Laser alignment of carbonyl fluoride at 100 GW/cm²

Treat carbonyl fluoride (SMILES O=C(F)F) as a rigid rotor with polarizabilities 3.42, 2.89 and 2.09 Å³ along its principal axes of inertia a, b and c (B3LYP/def2-TZVPPD), in a linearly polarized, nonresonant laser. With no angular momentum about the polarization, a state is a function of the polarization's direction n = (x, y, z) in that frame. In GHz, with L = −i n×∇ on the unit sphere, rounded rotational constants, a coupling of 0.3163 per Å³·GW/cm² and an isotropic shift dropped,

H = 11.73 L_x² + 11.72 L_y² + 5.862 L_z² − 42.1x² − 25.3y².

Ignoring nuclear spin, bound the ground level E, the distance δ to the lowest level that is odd under n → −n, and the alignment ⟨x²⟩. All claims are about this model, not about experiment.

Bounds, including derived ones, are rounded outwards (lower ones down, upper ones up). Percentages come from the printed numbers.

Write X = x², Y = y² and Z = z², so that X + Y + Z = 1. Since ‖(iL_x − w·yz)ψ‖² ≥ 0, L_x² ≥ w(Z − Y) − w²YZ for any real w, and cyclically for the other axes. The choices w = (−0.5, 1.154, −0.924) give

11.73 L_x² ≥ −5.865(Z − Y) − 2.9325YZ,
11.72 L_y² ≥ 13.52488(X − Z) − 15.60771152ZX,
5.862 L_z² ≥ −5.416488(Y − X) − 5.004834912XY,

so H ≥ U ≈ −23.159X − 24.851Y − 19.39Z − 2.933YZ − 15.608ZX − 5.005XY. A quadratic on a triangle is lowest at a corner, or at a stationary point of an edge or of the inside. The corners give −23.159, −24.851 and −19.390, and the stationary points −25.404 at (0.621, 0, 0.379) and −25.399 at (0.331, 0.669, 0). Hence E ≥ −25.41, where the potential alone gives −42.1.

The table shows what each square is worth, with the other w's optimized again. If the w's add to zero, U is the local energy of the exponential of a quadratic form, as in Barta's method. Slack is the distance to the best upper bound below, −24.284956, relative to the zero-point energy 17.8.

choice | bound | slack
all three free | −25.41 | 6.3%
sum zero: (−0.396, 1.19, −0.794) | −25.56 | 7.2%
without 11.73 L_x² | −26.67 | 13%
without 11.72 L_y² | −30.82 | 37%
without 5.862 L_z² | −27.22 | 16%

From above, a constant has energy −67.4/3, so E ≤ −22.46, too high by 10% of the zero-point energy. To converge, keep the spherical harmonics of one parity up to degree J (Ritz's upper bound), and among the rest replace the potential by −42.1. That lowers H and leaves only degree J + 2 coupled, while higher degrees lie above 5.862(J + 4)(J + 5) − 42.1.

J (even, odd) | E | odd level | δ | time
0, 1 | [−25.0, −22.4] | [−13.56, −12.73] | [8.8, 12.3] | 20 ms
2, 3 | [−24.287, −24.273] | [−13.4314, −13.4295] | [10.841, 10.858] | 200 ms
4, 5 | [−24.284967, −24.284956] | [−13.43119732, −13.43119647] | [10.8537, 10.8538] | 10 ms

This passes the three squares at J = 0. Without the laser δ would be 17.582, so it is now 0.62 of that. E is concave in the coefficient 42.1 of −x², with slope −⟨x²⟩. It is at least −24.11218 at 41.7 and −24.45846 at 42.5, and at most −24.28495 midway. So (−24.11218 + 24.28495)/0.4 ≤ ⟨x²⟩ ≤ (−24.28495 + 24.45846)/0.4, and the a axis of carbonyl fluoride has 0.4319 ≤ ⟨x²⟩ ≤ 0.4338. The last Ritz state has means (0.433, 0.31, 0.257) for (X, Y, Z), uncertified.

Gaps and ratios use the printed bounds unless stated. Intermediate decimals and uncertified values are each rounded from full precision.